Slowest relaxation of a stirred mixture of 3 species

N particles react by
2A ⇌ A + B, k = 3 forward, 1 back
2A ⇌ B + C, k = 9 forward, 1 back
A + C ⇌ 2C, k = 3 forward, 1 back
at rates k·nn′/N, or k·n(n − 1)/N for like reactants. Bound the master equation's least nonzero decay rate Δ, over all compositions, as N → ∞.

All bounds are rounded outwards (lower ones down, upper ones up). The percentage width comes from the printed bounds.

Write dp/dt = −Hp/N. Detailed balance holds at A:B:C = 1:3:3, so H is similar to a sum of positive terms hᵢⱼ, one for each pair of particles. Two particles: H = [[24,−1,−1], [−6,1,0], [−18,0,1]] on AA,AB,BC; H = [[3,−2], [−3,2]] on AC,CC; and H = 0 on any other pair. So a pair term has norm 25.

Upper bounds. The fractions obey a′ = −21a² + ab − 3ac + 2bc + c², b′ = 12a² − ab − bc, c′ = 9a² + 3ac − bc − c². Near an equilibrium, linear observables are eigenfunctions up to an error of order 1/√N, so each nonzero eigenvalue x of the linearized dynamics is at least Δ. Among the species present, its matrix is minus the Jacobian. For absent species it is instead minus the rate matrix of one such particle in that background, which counts as lost when a reaction leaves two of them. For example, by composition A:B:C,
0:1:0 has [[1,0,0], [0,0,0], [0,0,1]], x(x − 1)² = 0, so Δ ≤ 1.
1:3:3 has [[48,−7,−9], [−21,4,3], [−27,3,6]]/7, x(7x² − 58x + 15) = 0, so Δ ≤ (29 − 4√46)/7 ≤ 0.2673.

Lower bounds. H² sums products of pair terms that coincide (≥ 0), share one particle (T) or are disjoint (R ≥ 0). If T + tR ≥ κH for n particles and some fixed t, averaging over the n-subsets of N particles gives T + tR(n − 3)/(N − 3) ≥ κH(N − 2)/(n − 2). For large N the left side is at most H², so Δ ≥ κ/(n − 2). For n = 3, κ is the least generalized eigenvalue away from the zero mode. On the class of connected states on which H acts:
AAA,AAB,AAC,ABB,ABC,ACC,BBC,BCC,CCC: H = [[72,−2,0,0,−1,0,0,0,0], [−18,26,0,−2,0,0,−2,0,0], [0,0,30,0,−1,−2,0,−2,0], [0,−6,0,2,0,0,0,0,0], [−54,0,−6,0,5,0,0,−2,0], [0,0,−6,0,0,8,0,0,−6], [0,−18,0,0,0,0,2,0,0], [0,0,−18,0,−3,0,0,4,0], [0,0,0,0,0,−6,0,0,6]], T = [[3474,−146,6,4,−52,0,4,2,0], [−1314,146,0,−6,12,0,−6,0,0], [54,0,324,0,−4,−66,0,−16,12], [108,−18,0,2,0,0,0,0,0], [−2808,72,−24,0,50,12,0,−8,0], [0,0,−198,0,6,72,0,12,−54], [324,−54,0,0,0,0,2,0,0], [162,0,−144,0,−12,36,0,10,0], [0,0,36,0,0,−54,0,0,42]], κ = −10.54
That proves nothing.

Lower bounds on Δ as n grows. Knabe's version uses only the n-particle gap ε and the pair term's norm, and the other columns are κ/(n − 2):
n | largest matrix | gap ε of H ≥ | Knabe (ε − 25)/(n − 2) | t = 0 | t = 1 | t = 100 | seconds
3 | 9 | 0.1646 | none | fails (≈ −11) | fails (≈ −11) | fails (≈ −11) | 0.01
4 | 14 | 0.3385 | none | fails (≈ −6.4) | fails (≈ −5.3) | fails (≈ −0.76) | 0.01
5 | 20 | 0.5213 | none | fails (≈ −4.6) | fails (≈ −3.5) | fails (≈ −0.25) | 0.01
7 | 35 | 0.9245 | none | fails (≈ −3.0) | fails (≈ −2.0) | 0.117 | 0.02
10 | 65 | 1.644 | none | fails (≈ −1.9) | fails (≈ −1.1) | 0.225 | 0.03
15 | 135 | 3.033 | none | fails (≈ −1.2) | fails (≈ −0.56) | 0.247 | 0.07
25 | 350 | 5.774 | none | fails (≈ −0.63) | fails (≈ −0.16) | 0.256 | 0.6

So 0.256 ≤ Δ ≤ 0.2673, a width of 4.2% of the upper bound. A worst state (uncertified) at n = 25, t = 100 has mean composition 14:43:43%, against 14:43:43% for the best equilibrium above.